Proving Temple's hypothesis for ¹A₁ and ³T₂ in He₄H⁷⁺ (centred tetrahedron, R = 1.25 bohr)

Two electrons move in the continuum around fixed nuclei: He(1), He(2), He(3) and He(4) form a regular tetrahedron, at a distance R from H at its centre, where R = 1.25. In atomic units Ĥ = h₁ + h₂ + 1/r₁₂, with h = −∇²/2 − 1/r_H − 2/r_He(1) − 2/r_He(2) − 2/r_He(3) − 2/r_He(4). Energies omit the nuclear repulsion, 4·2/1.25 + 6·4/2.0412 ≈ 18.158. The point group is Td, with H at (0, 0, 0) and He(1) at (0.72, 0.72, 0.72) and the others placed by symmetry. In each of the sectors ¹A₁ (totally symmetric) and ³T₂ (transforming like z), the levels are E₀ ≤ E₁ ≤ …, with each multiplet counted once. How much repulsion must a bound on E₁ keep for Temple's inequality to bound E₀?

Bounds are rounded outwards (lower ones and ρ down, upper ones up). Gaps and widths come from the printed numbers, and the gaps are rounded up.

For a normalized ψ of K symmetrized correlated Gaussians, λ = ⟨Ĥ⟩ is an upper bound and r = (Ĥ − λ)ψ is the residual. If λ < ρ ≤ E₁, then (Ĥ − E₀)(Ĥ − ρ) ≥ 0, which gives Temple's E₀ ≥ λ − ‖r‖²/(ρ − λ). Even with half its kinetic energy, h is certified to stay above −9.4. So with T the electrons' kinetic energy and any s > 0, Ĥ + c ≥ (T + s)/2 for c = 18.8 + s/2. Dividing the product by Ĥ + c discounts the residual's short wavelengths, and gives the weighted bound E₀ ≥ λ − μ(ρ + c)/(ρ − λ) for a certified μ ≥ 2⟨r|(T + s)⁻¹|r⟩. Both norms are rounded up far enough to cover the rounding of λ.

The states of h below −2.68 are counted by the eigenvalues above 1 of its Birman–Schwinger kernel. Expanding that in 1425 Sturmians, with a bound on the rest, shows that eigenvalue number 15 is at most 0.949, so there are only 14: 3×a₁ + 3×t₂ + e. Gaussian orbitals |i⟩ approximate those, and t₂ + a₁ more, marked °, allow for correlation. Bounds on their residuals prove h ≥ Σ eᵢ|i⟩⟨i| − 2.68(1 − P), where P projects on all 18. These are the main ones used below, with their radius about the centre of charge, their mean inverse distance from each kind of centre (which shows where they sit) and their e:

orbital | √⟨r²⟩ | ⟨1/r_H⟩ | ⟨1/r_He(1)⟩ | e
1a₁ | 1.04 | 1.39 | 0.85 | −6.735
1t₂ | 1.36 | 0.85 | 0.93 | −5.583
2a₁ | 1.50 | 1.31 | 0.78 | −4.192
2t₂ | 1.62 | 0.74 | 0.67 | −3.751
1e | 1.8 | 0.65 | 0.59 | −3.380
3a₁ | 2.2 | 0.55 | 0.61 | −2.941
3t₂ | 2.4 | 0.56 | 0.49 | −2.820
4t₂° | 2.0 | 0.76 | 0.74 | −2.085

Without repulsion a configuration has its bare energy, the sum of its e. A state with an electron outside P is only known to lie above −6.735 − 2.68 = −9.415, a ceiling on every bound from these orbitals. Bazley's projection restores part of the repulsion: by Cauchy–Schwarz, 1/r₁₂ is at least the operator that is (Q r₁₂ Q)⁻¹ on a set Q of configurations and 0 elsewhere, so that replacement lowers every level. A bound is set either by an eigenvalue of the matrix inside Q or by something left outside. Q starts from the lowest two configurations. Each later step adds the lowest one outside if that holds the bound down, and otherwise the one that gains most at that step. The first few give a certificate: with their bare energies D on a diagonal and a rounded matrix M ≥ Q r₁₂ Q, completing squares in D + M⁻¹ − x leaves as many negative ones as there are eigenvalues below x. That is done with the exact M⁻¹ and shown rounded, without terms under 0.0005, and rounding M and x can leave it a little below the table's row for the same configurations. The conclusions use each table's last row, and not these short certificates. Each table also shows how far below λ the two bounds on E₀ fall with that ρ, rounded up.

¹A₁ has 4·5/2 (a₁⊗a₁) + 4·5/2 (t₂⊗t₂) + 1·2/2 (e⊗e) = 21 configurations. With K = 64 (56 s), λ = −12.595904, ‖r‖² = 0.258, s = 5, c = 21.3 and μ = 4.73×10⁻⁵.

added to Q | its bare energy | ρ set by | ρ | ρ − λ | Temple gap | weighted gap
nothing |  | (1t₂)² | −11.166 | 1.429904 | 0.181 | 0.000336
(1a₁)² | −6.735 − 6.735 = −13.470 | (1t₂)² | −11.166 | 1.429904 | 0.181 | 0.000336
(1t₂)² | −5.583 − 5.583 = −11.166 | 1a₁ 2a₁ | −10.927 | 1.668904 | 0.155 | 0.000294
1a₁ 2a₁ | −6.735 − 4.192 = −10.927 | Q's matrix | −10.417 | 2.178904 | 0.119 | 0.000237
(2a₁)² | −4.192 − 4.192 = −8.384 | Q's matrix | −10.390 | 2.205904 | 0.117 | 0.000234
1t₂ 3t₂ | −5.583 − 2.820 = −8.403 | Q's matrix | −10.370 | 2.225904 | 0.116 | 0.000233
(2t₂)² | −3.751 − 3.751 = −7.502 | Q's matrix | −10.361 | 2.234904 | 0.116 | 0.000232
all 21 |  | Q's matrix | −10.325 | 2.270904 | 0.114 | 0.000229

Dropping the repulsion already gives ρ > λ. For the first three, with x = −10.418:

rows of M | rows of M⁻¹, to four decimals | diagonal of D + M⁻¹ − x
1.352  −0.369  0.381 | 0.8335  0.1840  −0.1549 | −2.2185
−0.369  1.350  −0.382 | 0.1840  0.8352  0.1560 | 0.0872
0.381  −0.382  1.596 | −0.1549  0.1560  0.7009 | 0.1919

The quadratic form is about −2.218(v₁ − 0.083v₂ + 0.070v₃)² + 0.203(v₃ + 0.706v₂)² + 0.0014v₂². Outside Q nothing is below 1a₁ 3a₁ at −9.676, so E₁ ≥ −10.418, against the table's −10.417.

³T₂ has 4·4 (a₁⊗t₂) + 4·3/2 (t₂⊗t₂) + 4·1 (t₂⊗e) = 26 configurations. With K = 128 (67 s), λ = −11.7092437, ‖r‖² = 0.150, s = 5, c = 21.3 and μ = 1.37×10⁻⁵.

added to Q | its bare energy | ρ set by | ρ | ρ − λ | Temple gap | weighted gap
nothing |  | 1a₁ 2t₂ | −10.486 | 1.2232437 | 0.123 | 0.0001212
1a₁ 1t₂ | −6.735 − 5.583 = −12.318 | 1a₁ 2t₂ | −10.486 | 1.2232437 | 0.123 | 0.0001212
1a₁ 2t₂ | −6.735 − 3.751 = −10.486 | Q's matrix | −9.940 | 1.7692437 | 0.0848 | 0.0000880
1a₁ 4t₂° | −6.735 − 2.085 = −8.820 | Q's matrix | −9.927 | 1.7822437 | 0.0842 | 0.0000875
2a₁ 2t₂ | −4.192 − 3.751 = −7.943 | Q's matrix | −9.922 | 1.7872437 | 0.0840 | 0.0000873
1t₂ 3a₁ | −5.583 − 2.941 = −8.524 | Q's matrix | −9.920 | 1.7892437 | 0.0839 | 0.0000872
1t₂ 1e | −5.583 − 3.380 = −8.963 | Q's matrix | −9.917 | 1.7922437 | 0.0837 | 0.0000871
all 26 |  | Q's matrix | −9.910 | 1.7992437 | 0.0834 | 0.0000868

Dropping the repulsion already gives ρ > λ. For the first three, with x = −9.928:

rows of M | rows of M⁻¹, to four decimals | diagonal of D + M⁻¹ − x
1.804  −0.003  −0.014 | 0.5544  0.0017  0.0041 | −1.8356
−0.003  1.830  −0.344 | 0.0017  0.5644  0.0952 | 0.0064
−0.014  −0.344  2.039 | 0.0041  0.0952  0.5065 | 1.6145

The quadratic form is about −1.836(v₁ − 0.001v₂ − 0.002v₃)² + 1.615(v₃ + 0.059v₂)² + 0.0007v₂². Outside Q nothing is below 1t₂ 2a₁ at −9.775, so E₁ ≥ −9.928, against the table's −9.927.

Below, E₀ is enclosed by λ and the smallest gap. Separate Ritz calculations bound E₁ from above. The width of E₀'s enclosure is given relative to the ionization energy (the ion's ground energy, from a separate trial function, less this level's upper bound: −6.734 + 12.595 = 5.861 for ¹A₁, −6.734 + 11.709 = 4.975 for ³T₂).

sector | leading configurations of E₀ → E₁ (uncertified) | E₀ | width | E₁ | E₁ − E₀
¹A₁ | (1a₁)² (97%) → (1t₂)² (59%) | [−12.596133, −12.595904] | 0.0039% | [−10.325, −10.222] | [2.270, 2.375]
³T₂ | 1a₁ 1t₂ (over 99%) → 1a₁ 2t₂ (99%) | [−11.7093305, −11.7092437] | 0.0017% | [−9.91, −9.870] | [1.799, 1.840]

The second Ritz value of ψ's Gaussians, −10.180 in ¹A₁ and −9.747 in ³T₂, is above E₁ and would be a false ρ. The lowest triplet is ³T₂, as the same methods give ³T₁ ≥ −10.640, ³A₁ ≥ −10.311, ³E ≥ −9.599 and at least −9.415 in every other sector.